The spin of four strongly repelling electrons on a seven-site cluster with 10 bonds

The seven sites have one orbital each, and the 10 bonds are 1–2–3–4–5, 1–4, 1–5, 1–7, 2–7, 3–7 and 4–6. The Hamiltonian is H = −t Σ hᵢⱼ + U Σ nᵢ↑nᵢ↓, where hᵢⱼ = Σσ (c†ᵢσ cⱼσ + h.c.) hops along a bond. Here t = 1, so energies are in units of t.

This finite Hubbard model holds four electrons, and E(S) is its lowest energy with total spin S. Which spin does the ground state have at large U, and from which U on can that be proved?

Each U that suffices for the proof is rounded up, as are bounds marked ≤. Ratios come from the printed numbers.

The one-electron levels are −3.13765, −1.34505, −0.46863, 0.33273, 1, 1.32526 and 2.29333. The fully polarized state fills the lowest four, for an energy of −4.6186 at any U. Let T be the hopping, P project on states with no doubly occupied site, and Q = 1 − P. At U = ∞ only PTP is left.

S | multiplets in P | in Q | lowest of T | lowest of PTP
0 | 70 | 126 | −8.9654 | −5.5144
1 | 105 | 105 | −8.0890 | −5.4701
2 | 35 | 0 | −4.6186 | −4.6186

The singlet wins at U = ∞, and since that state feels no repulsion, its energy E* ≈ −5.5144 is an upper bound at every U. For another spin, let γ be the height of PTP above E*, and κ the depth of T below E*, so that Q(H − E*)Q ≥ U − κ. With B = QTP, the Schur complement shows that this spin lies above E* once U > κ + ‖B(PTP − E*)⁻¹B†‖, and more crudely once U > κ + ‖B‖²/γ. For S = 1 the crude value is about 2.5746 + 14.91/0.0443. Keeping all of QHQ gives the exact U at which the spin passes E*. Each value is rounded up and verified (0.02 s in all), and covers every larger U. S = 2 has no states in Q, and stays above E*.

S | κ | γ | ‖B‖² | U that suffices: crude | with the resolvent | with all of QHQ
1 | 2.5746 | 0.0443 | 14.91 | 340 | 252 | 247

So the ground state is a singlet for every U ≥ 247. The crude test asks for 1.38 times that, and the resolvent for 1.02 times. The singlet's own energy is lower at finite U, and an upper bound found at one U holds for all smaller U. Using it in place of E* extends the proof a step at a time.

from U | E(0) ≤ | first other spin to reach it | proved down to U
247 | −5.5682 | 1 | 110
110 | −5.6339 | 1 | 64.9
64.9 | −5.7141 | 1 | 42.8
42.8 | −5.8117 | 1 | 29.8
29.8 | −5.9314 | 1 | 21.3
21.3 | −6.0793 | 1 | 15.4
15.4 | −6.2619 | 1 | 11.1
11.1 | −6.4888 | 1 | 7.77

Together these prove S = 0 for all U ≥ 7.77, where we stop. Uncertified values of E(S) − E*, for the spins that depend on U, are:

U | S = 0 | S = 1
10 | −1.055 | −0.808
20 | −0.597 | −0.442
50 | −0.256 | −0.166
100 | −0.131 | −0.063
200 | −0.066 | −0.010
500 | −0.027 | 0.022
1000 | −0.013 | 0.033

Other electron numbers N < 7 go the same way. Near ties at U = ∞ are left undecided.

N | E* | other S | κ | γ | ‖B‖² | U with the resolvent | with all of QHQ
2 | −5.1645 (S = 0) | 1 | −0.6818 | 0.6818 | 0.00 | 0 | 0
3 | −5.5842 (S = 1/2) | 3/2 | −0.6329 | 0.6329 | 0.00 | 0 | 0
5 | −4.4445 (S = 1/2) | 3/2 | 3.3118 | 0.1156 | 14.87 | 110 | 105
5 | the same | 5/2 | −0.8259 | 0.8259 | 0.00 | 0 | 0
6 | −2.919 (S = 0 or 1, within 0.01) | – | – | – | – | – | –